Dicke model of 20 qubits with a diamagnetic term

N = 20 qubits with Pauli matrices X, Y, Z couple to an untruncated mode through q = a + a† and y = ΣXᵢ/√N. In units of a's quantum,
H = a†a + 0.75ΣZᵢ + 0.1q² + 0.2qy.
Enclose the ground energy E over all spin sectors, and ⟨q²⟩.

Bounds and percentage ranges are rounded outwards (lower ends down, upper ends up), and product states' energies are rounded up. Gaps and percentage errors come from the printed numbers.

With |A|² = A†A, a†a = |a − a†|²/4 + q²/4 − 1/2, so the commuting coordinates x = (q, y) have the potential xᵀKx/4, with K = [1.4, 0.4; 0.4, 0]. The qubits' splitting is Δ = 1.5. If their total spin were an oscillator (Holstein–Primakoff), the squared frequencies would be the eigenvalues of diag(1, 1.5)(K + diag(0, 1.5)), so z² − 3.65z + 2.91 = 0 and z ≈ 1.18, 2.47. The unrounded roots estimate E as (Σ√z − 2.5)/2 − 15 ≈ −14.92130285. A product state with ⟨X⟩ = 0, and each mode in its best Gaussian state, gives E ≤ −14.908392. Ritz's method on 1701 permutation-symmetric states about it gives E ≤ −14.921290, a gain of C ≈ 0.0129.

From below, subtract |A|²/4 for one operator A on each mode and each qubit, as if the ground state were a Gaussian in x.
For a: A = (a − a†) + 1.168q + 0.151y. Its commutator leaves (1.168 − 1)/2 = 0.084.
For a qubit: A = −icY + 1.226(X − y/√20) + (0.184q + 1.216y)/√20. Its own X has the weight 1.226 + (1.216 − 1.226)/20 = 1.2255, so c = 1.5/1.2255 ≈ 1.2239902 makes the commutator supply 0.75Z. In the sum over the group, Σ(X − y/√N)² = N − y² and its cross terms cancel, so the group costs 20(c² + 1.226²)/4 ≤ 15.006141.
Let W's rows be the linear forms in x that end each A. What is left of K is
K + diag(0, 1.226²) − WᵀW = [0.00192, −0.000112; −0.000112, 0.001619].
That is positive semidefinite, with the nonzero pivots 0.0019, 0.0016, so E ≥ 0.084 − 15.006141 = −14.922141.

With more digits, and with parts of W left out:
restriction | lower bound | gap/C | time
no x in the mode's A (adiabatic) | −15.501 | 45 | 20 ms
W diagonal | −15.107 | 14 | 20 ms
no q in the qubits' A | −14.938 | 1.3 | 20 ms
no y in the mode's A | −14.932 | 0.83 | 20 ms
no restriction | −14.921295 | 3.9e-4 | 20 ms
The oscillator estimate is too low by 0.060% to 0.10% of C.

Re-optimized squares give H + 0.002q² ≥ −14.919552 and H − 0.002q² ≥ −14.923043. Subtracting E ≤ −14.92129 and dividing shows 0.869 ≤ ⟨q²⟩ ≤ 0.8765 in the ground state, where a's vacuum has 1.

With one thing changed, and C taken afresh in each row:
change | product state's energy (⟨X⟩ = 0) | oscillator estimate | E | gap/C
mode–qubit couplings × 0.25 | −14.9083920 | −14.9091806 | [−14.9091810, −14.9091805] | 6.3e-4
× 0.5 | −14.9083920 | −14.9115607 | [−14.9115607, −14.9115599] | 2.5e-4
× 0.75 | −14.9083920 | −14.9155759 | [−14.9155737, −14.9155721] | 2.2e-4
× 1.5 | −14.908392 | −14.938408 | [−14.938358, −14.938334] | 8.0e-4
× 2 | −14.908392 | −14.964530 | [−14.964337, −14.964240] | 0.0017
each N × 4 | −59.9083920 | −59.9213029 | [−59.9213014, −59.9212997] | 1.3e-4
each N × 20 | −299.9083920 | −299.9213029 | [−299.9213031, −299.9213022] | 7.0e-5